Frustrating spins 5/2 on a 6-site fragment of the triangular lattice

All 6 sites have spin s = 5/2. H = Σ J Sᵢ·Sⱼ over 7 bonds:
J = 1 on 1–2, 2–3, 2–4, 3–5, 4–5, 5–6
J = x on 2–5
As x rises from 0, bound the first point x* at which the ground state's total spin changes.

Bounds are rounded outwards (lower ones down, upper ones up), and the intercepts and slopes of the states' lines are rounded up.

Write H = A + xB. For x ≤ 0, Lieb–Mattis applies to the sublattices {1,3,4,6} and {2,5}, of spins 4×5/2 = 10 and 2×5/2 = 5, so S = 5. Let E be the lowest energy with S = 5, and F that of the other 15 sectors. Certified diagonalization (0.6 s) gives, at x = 0:
S | multiplets | energy ≥ | slope ⟨B⟩ ≤
1 | 315 | −34.422 | 4.914
2 | 475 | −36.517 | 5.051
3 | 575 | −38.493 | 5.273
4 | 609 | −40.373 | 5.556
5 | 581 | −42.168 | 5.885
6 | 505 | −37.793 | 5.966
7 | 405 | −32.675 | 6.033
8 | 300 | −26.799 | 6.089
The 8 sectors left out have energy ≥ −32.165.

Split B into solvable pieces:
  S₂·S₅ ≥ −(5/2)×(5/2 + 1) = −8.75
So B ≥ −8.75. By Weyl, F ≥ −40.373 − 8.75x while E's state at x = 0 gives E ≤ −42.167 + 5.885x, so x* ≥ 1.794/14.635 ≥ 0.122.

E and F are concave, so they lie above their chords and below their states' lines ⟨A⟩ + x⟨B⟩. The spin holds while one of E's lines is under F's chords, and has changed once one of F's lines is under E's chords.
x = 2: E ≥ −36.405 with line −29.329 − 3.537x, and F ≥ −36.072 (S = 4) with line −28.726 − 3.672x.
  −42.167 + 5.885x minus F's chord is −1.794 at 0 and 5.675 at 2, so x* ≥ 2×1.794/7.469 ≥ 0.48.
x = 1: E ≥ −36.742 with line −41.147 + 4.407x, and F ≥ −35.614 (S = 4) with line −38.81 + 3.197x.
  [0, 1] is safe: at worst, where two of E's lines meet at 1.02/1.478, −38.105 < −37.089.
  −41.147 + 4.407x minus F's chord is −1.126 at 1 and 3.739 at 2, so x* ≥ 1 + 1×1.126/4.865 ≥ 1.23.
x = 1.5: E ≥ −35.437 with line −35.728 + 0.195x, and F ≥ −34.917 (S = 4) with line −33.981 − 0.623x.
  [1, 1.5] is safe: at worst, where two of E's lines meet at 5.419/4.212, −35.477 < −35.215.
  −35.728 + 0.195x minus F's chord is −0.5185 at 1.5 and 0.734 at 2, so x* ≥ 1.5 + 0.5×0.5185/1.2525 ≥ 1.70.
x = 1.8: E ≥ −35.802 with line −31.445 − 2.42x, and F ≥ −35.432 (S = 4) with line −30.596 − 2.686x.
  [1.5, 1.8] is safe: at worst, where two of E's lines meet at 4.283/2.615, −35.408 < −35.154.
  [1.8, 2] is safe: at worst, where two of E's lines meet at 2.116/1.117, −36.029 < −35.734.

So S = 5 for every x up to 2, and x* is larger, if it exists. Classical spins start to cant near 1.00. Further diagonalization finds a ground state with S = 5 at x = 3, 5 and 10.